Free energy of the spin-½ anisotropic XY antiferromagnet in a field on the triangular lattice at T = 8

The infinite triangular lattice has a site at each integer (x,y). Bonds join sites that differ by (1,0), (0,1) or (1,−1). Each site has Pauli matrices X, Y, Z, and H is the sum of 2 XᵢXⱼ + YᵢYⱼ over bonds and −Zᵢ over sites. Bound f = −T ln tr e^(−H/T) per site.

Bounds are rounded outwards (lower ones down, upper ones up). Gaps and their scale Δ come from the printed numbers, and Δ is rounded up.

Cover the lattice with copies of a tile of N sites. The product of their Gibbs states gives Nf ≤ −T ln tr e^(−H_tile/T) + ⟨cut bonds⟩ (Gibbs–Bogoliubov). For a lower bound, put bonds related by H's symmetries in one class, and divide each coupling in the tile by the share of its class that the tiles keep. H is then the mean of that tiling's symmetric images, and as f is concave in H, Nf is at least the scaled tile's free energy.

The tile 1 = (0,−1), 2 = (0,0), repeated by (1,0) and (0,2), has these levels.
even number of ↓: on ↑↑, ↓↓, [−2, 1; 1, 2] gives −√5, √5
odd number of ↓: on ↑↓, ↓↑, [0, 3; 3, 0] gives −3, 3
The trace is e^(3/8) + e^(0.28) + e^(−0.28) + e^(−3/8) ≈ 4.221, and the cut bonds average zero, so f ≤ −5.7602. Scaling 1–2 by 6 makes the trace e^(9/4) + e^(0.7906) + e^(−0.7906) + e^(−9/4) ≈ 12.2514, so f ≥ −10.0226.

The tile 1 = (0,0), 2 = (1,0), 3 = (0,1), repeated by (3,0) and (1,1), has these levels.
even number of ↓: on ↑↑↑, ↑↓↓, ↓↑↓, ↓↓↑, [−3, 1, 1, 1; 1, 1, 3, 3; 1, 3, 1, 3; 1, 3, 3, 1] gives 2 − 2√7, −2 (×2), 2 + 2√7
odd number of ↓: on ↑↑↓, ↑↓↑, ↓↑↑, ↓↓↓, [−1, 3, 3, 1; 3, −1, 3, 1; 3, 3, −1, 1; 1, 1, 1, 3] gives −4 (×2), 2, 6
The trace is 2e^(1/2) + e^(0.4114) + 2e^(1/4) + e^(−1/4) + e^(−3/4) + e^(−0.9114) ≈ 9.0276, so f ≤ −5.8674. Scaling 1–2, 1–3, 2–3 by 3 makes the trace 2e^(5/4) + 2e^(1) + e^(0.5207) + e^(−0.1603) + e^(−2.340) + e^(−2.521) ≈ 15.129, so f ≥ −7.2444.

The tile 1 = (0,−1), 2 = (1,−1), 3 = (−1,0), 4 = (0,0), repeated by (2,0) and (0,2), has these levels.
even number of ↓: the characteristic polynomial has the factor E⁵ − 3E⁴ − 98E³ + 6E² + 1233E + 45, and the levels are −7.353, −4.205, −3 (×2), −0.037, 3, 3.639, 10.955
odd number of ↓: the characteristic polynomial has the factor E⁴ − 6E³ − 80E² + 222E + 887, and the levels are −7.134, −5, −2.421, −√5, −1, √5, 4.755, 10.800
With them unrounded, the trace is e^(0.92) + e^(0.89) + e^(5/8) + e^(0.53) + 2e^(3/8) + … ≈ 19.373, so f ≤ −5.9277. Scaling 1–2, 1–3, 1–4, 2–4, 3–4 by 12/5 makes the trace e^(2.19) + e^(1.89) + e^(1.15) + e^(0.97) + 2e^(9/10) + … ≈ 34.545, so f ≥ −7.0846.

These are the bounds from the most compact tiles found, with times that leave out that search.
N | bonds kept | f ≥ | f ≤ | time
2 | 1 of 6 | −10.0226 | −5.7602 | 0.01 s
3 | 3 of 9 | −7.2444 | −5.8674 | <0.01 s
4 | 5 of 12 | −7.0846 | −5.9277 | 0.01 s
5 | 7 of 15 | −6.9393 | −5.9624 | 0.01 s
6 | 9 of 18 | −6.8723 | −5.9857 | 0.02 s
7 | 12 of 21 | −6.7388 | −6.0326 | 0.02 s
8 | 14 of 24 | −6.7146 | −6.0405 | 0.04 s
9 | 16 of 27 | −6.6976 | −6.0467 | 0.1 s
10 | 19 of 30 | −6.6420 | −6.0736 | 0.5 s

Now order the sites by y, then x. Give each a shield, a few earlier sites, and let h be its bonds to earlier sites plus its field. By strong subadditivity, f is at least the mean over sites of ⟨h⟩ − T[S(site and shield) − S(shield)]. Each term alone is at least −T ln λmax(R), where R is e^(−h/T) traced over the site.
(0,0) has the earlier neighbours (−1,0), (1,−1), (0,−1), and R has eigenvalues 2.092 (×2), 2.097 (×2), 2.180, 2.193, 2.665, 2.667. Its shield then grows by (2,−1), (3,−1).
So −8 ln(2.667) gives f ≥ −7.85. The Markov entropy decomposition instead minimizes that mean over density matrices that agree wherever their images under H's symmetries overlap, with shields grown to k sites. Its gap to the best tiling's f ≤ −6.0736 is given relative to Δ = 0.789, the most that the best lower bound lets f lie below −T ln 2.
k | unknown averages | f ≥ | gap/Δ | time
3 | 27 | −6.5029 | 54% | 0.09 s
4 | 198 | −6.3470 | 35% | 0.5 s
5 | 904 | −6.3333 | 33% | 6 s

These are some uncertified averages in the density matrices that attain those bounds, with a dash where none of them holds the sites.
average | k = 3 | k = 4 | k = 5
⟨XX⟩ on (0,0), (1,0) | −0.210 | −0.177 | −0.173
⟨YY⟩ on (0,0), (1,0) | −0.087 | −0.086 | −0.085
⟨Z⟩ on (0,0) | 0.103 | 0.105 | 0.106
⟨XX⟩ on (0,0), (2,−1) | 0.855 | 0.210 | 0.165
⟨XX⟩ on (−1,0), (2,−1) | – | −0.316 | −0.006
⟨XX⟩ on (0,−1), (2,−1) | – | −0.398 | −0.448

For comparison, the high-temperature series −T ln 2 − 8T⁻¹ + 18T⁻² − (59/3)T⁻³ is no bound. It is set beside the bounds on f here.
T | k = 4 ≥ | tiles ≤ | series
32 | −22.418 | −22.336 | −22.414
16 | −11.539 | −11.384 | −11.525
8 | −6.347 | −6.073 | −6.302
4 | −4.063 | −3.639 | −3.955
2 | −3.189 | −2.648 | −3.345